Borromean windows of AABC and its parts, in soft-core wells

Particles move in the three-dimensional continuum at zero total momentum, with H = Σkᵢpᵢ² + gΣxᵢⱼ v(rᵢⱼ), p = −i∇ and v(r) = 2 exp(−(r/0.5)²) − exp(−r²). Here k = ħ²/2m is 1/5 for A, 1 for B and 1 for C, and x is 0.33 for AA, 1 for AB, 1 for AC and 1.3 for BC. Like particles are bosons. For AAB, AAC, ABC and AABC, numbered as written, bound the critical g above which H has negative spectrum. Which can be bound while none of their parts is?

Bounds are rounded outwards (lower ones down, upper ones up), which can only narrow a proved window. The table's ratios come from the printed bounds, and are also rounded outwards.

Counting nodes at zero energy shows that p² + gv first binds at g₀ ∈ [4.1876, 4.1877]. So a pair binds at g₀(kᵢ + kⱼ)/x, which is in [5.075, 5.076] for AA, [5.025, 5.026] for AB, [5.025, 5.026] for AC and [6.442, 6.443] for BC.
If the kinetic energy T is at least Σaᵢⱼpᵢⱼ², with each pᵢⱼ conjugate to rᵢⱼ, then H ≥ 0 for g ≤ g₀ min(a/x). The naive shares (kᵢ + kⱼ)/(number of bodies − 1) drop each pair's overall motion, and Hall and Post's (kᵢ + kⱼ)(mᵢ + mⱼ)/Σm do not. Better still, take a simplex with squared edges Dᵢⱼ, put (Dⱼₗ − Dᵢₗ)/2Dᵢⱼ of each spectator's pₗ into pᵢⱼ, match T whenever pᵢ = −pⱼ and the rest vanish, and tune D until a is nearly proportional to x. Shares and their equations are exact rationals, used unrounded, and decimals of a/x are rounded down. In the other direction, a trial state has negative energy above g = ⟨T⟩/⟨−Σxv⟩.

AAB. For AA and AB, the naive a/x = (20/33, 3/5) gives 2.512, and Hall and Post's (1.101, 0.6545) gives 2.740. Edges D₁₂ = 8 and D₁₃ = 13 give p₁₂ = (p₁ − p₂)/2 and p₁₃ = (p₁ − p₃)/2 + (5/26)p₂. Matching needs
a₁₂ + (32/169) a₁₃ = 2/5
(1/4) a₁₂ + (250/169) a₁₃ = 6/5
so T = (14/55) p₁₂² + (169/220) (p₁₃² + p₂₃²). Now a/x ≥ (0.7713, 0.7681), and nothing binds up to 3.216.

AAC. For AA and AC, the naive a/x = (20/33, 3/5) gives 2.512, and Hall and Post's (1.101, 0.6545) gives 2.740. Edges D₁₂ = 8 and D₁₃ = 13 give p₁₂ = (p₁ − p₂)/2 and p₁₃ = (p₁ − p₃)/2 + (5/26)p₂. Matching needs
a₁₂ + (32/169) a₁₃ = 2/5
(1/4) a₁₂ + (250/169) a₁₃ = 6/5
so T = (14/55) p₁₂² + (169/220) (p₁₃² + p₂₃²). Now a/x ≥ (0.7713, 0.7681), and nothing binds up to 3.216.

ABC. For AB, AC and BC, the naive a/x = (3/5, 3/5, 10/13) gives 2.512, and Hall and Post's (36/35, 36/35, 0.4395) gives only 1.840. Edges D₁₂ = 25, D₁₃ = 25 and D₂₃ = 36 give p₁₂ = (p₁ − p₂)/2 + (11/50)p₃, p₁₃ = (p₁ − p₃)/2 + (11/50)p₂ and p₂₃ = (p₂ − p₃)/2. Matching needs
a₁₂ + (49/625) a₁₃ + (1/4) a₂₃ = 6/5
(49/625) a₁₂ + a₁₃ + (1/4) a₂₃ = 6/5
(324/625) a₁₂ + (324/625) a₁₃ + a₂₃ = 2
so T = (875/1024) p₁₂² + (875/1024) p₁₃² + (713/640) p₂₃². Now a/x ≥ (0.8544, 0.8544, 0.8569), and nothing binds up to 3.577.

AABC. For AA, AB, AC and BC, the naive a/x = (0.4040, 2/5, 2/5, 20/39) gives 1.675, and Hall and Post's (1.010, 3/5, 3/5, 10/39) gives only 1.073. Edges D₁₂ = 19, D₁₃ = 33, D₁₄ = 33 and D₃₄ = 47 give p₁₂ = (p₁ − p₂)/2, p₁₃ = (p₁ − p₃)/2 + (7/33)(p₂ + p₄), p₁₄ = (p₁ − p₄)/2 + (7/33)(p₂ + p₃) and p₃₄ = (p₃ − p₄)/2. Matching needs
a₁₂ + (361/2178) a₁₃ + (361/2178) a₁₄ = 2/5
(1/4) a₁₂ + (6565/4356) a₁₃ + (361/4356) a₁₄ + (1/4) a₃₄ = 6/5
(1/4) a₁₂ + (361/4356) a₁₃ + (6565/4356) a₁₄ + (1/4) a₃₄ = 6/5
(2209/2178) a₁₃ + (2209/2178) a₁₄ + a₃₄ = 2
so T = (73/363) p₁₂² + (3/5) (p₁₃² + p₂₃²) + (3/5) (p₁₄² + p₂₄²) + (1421/1815) p₃₄². Now a/x ≥ (0.6093, 3/5, 3/5, 0.6022), and nothing binds up to 2.512.

Sums of correlated Gaussians (their number and time in brackets) give upper bounds. The last column is the critical g relative to the g at which one of the cluster's pairs first binds, so it is at most 1.
cluster | critical g ≥ | ≤, small basis | ≤, large basis | ratio
AAB | 3.216 | 3.882 (8, 0.2 s) | 3.847 (32, 1.3 s) | [0.639, 0.766]
AAC | 3.216 | 3.882 (8, 0.2 s) | 3.847 (32, 1.4 s) | [0.639, 0.766]
ABC | 3.577 | 4.385 (8, 0.1 s) | 4.269 (32, 0.6 s) | [0.711, 0.850]
AABC | 2.512 | 3.222 (10, 0.3 s) | 3.183 (48, 5.5 s) | [0.499, 0.634]
AAB is bound with no bound part for 3.847 < g ≤ 5.025. AAC is bound with no bound part for 3.847 < g ≤ 5.025. ABC is bound with no bound part for 4.269 < g ≤ 5.025. AABC is bound with no bound part for 3.183 < g ≤ 3.216.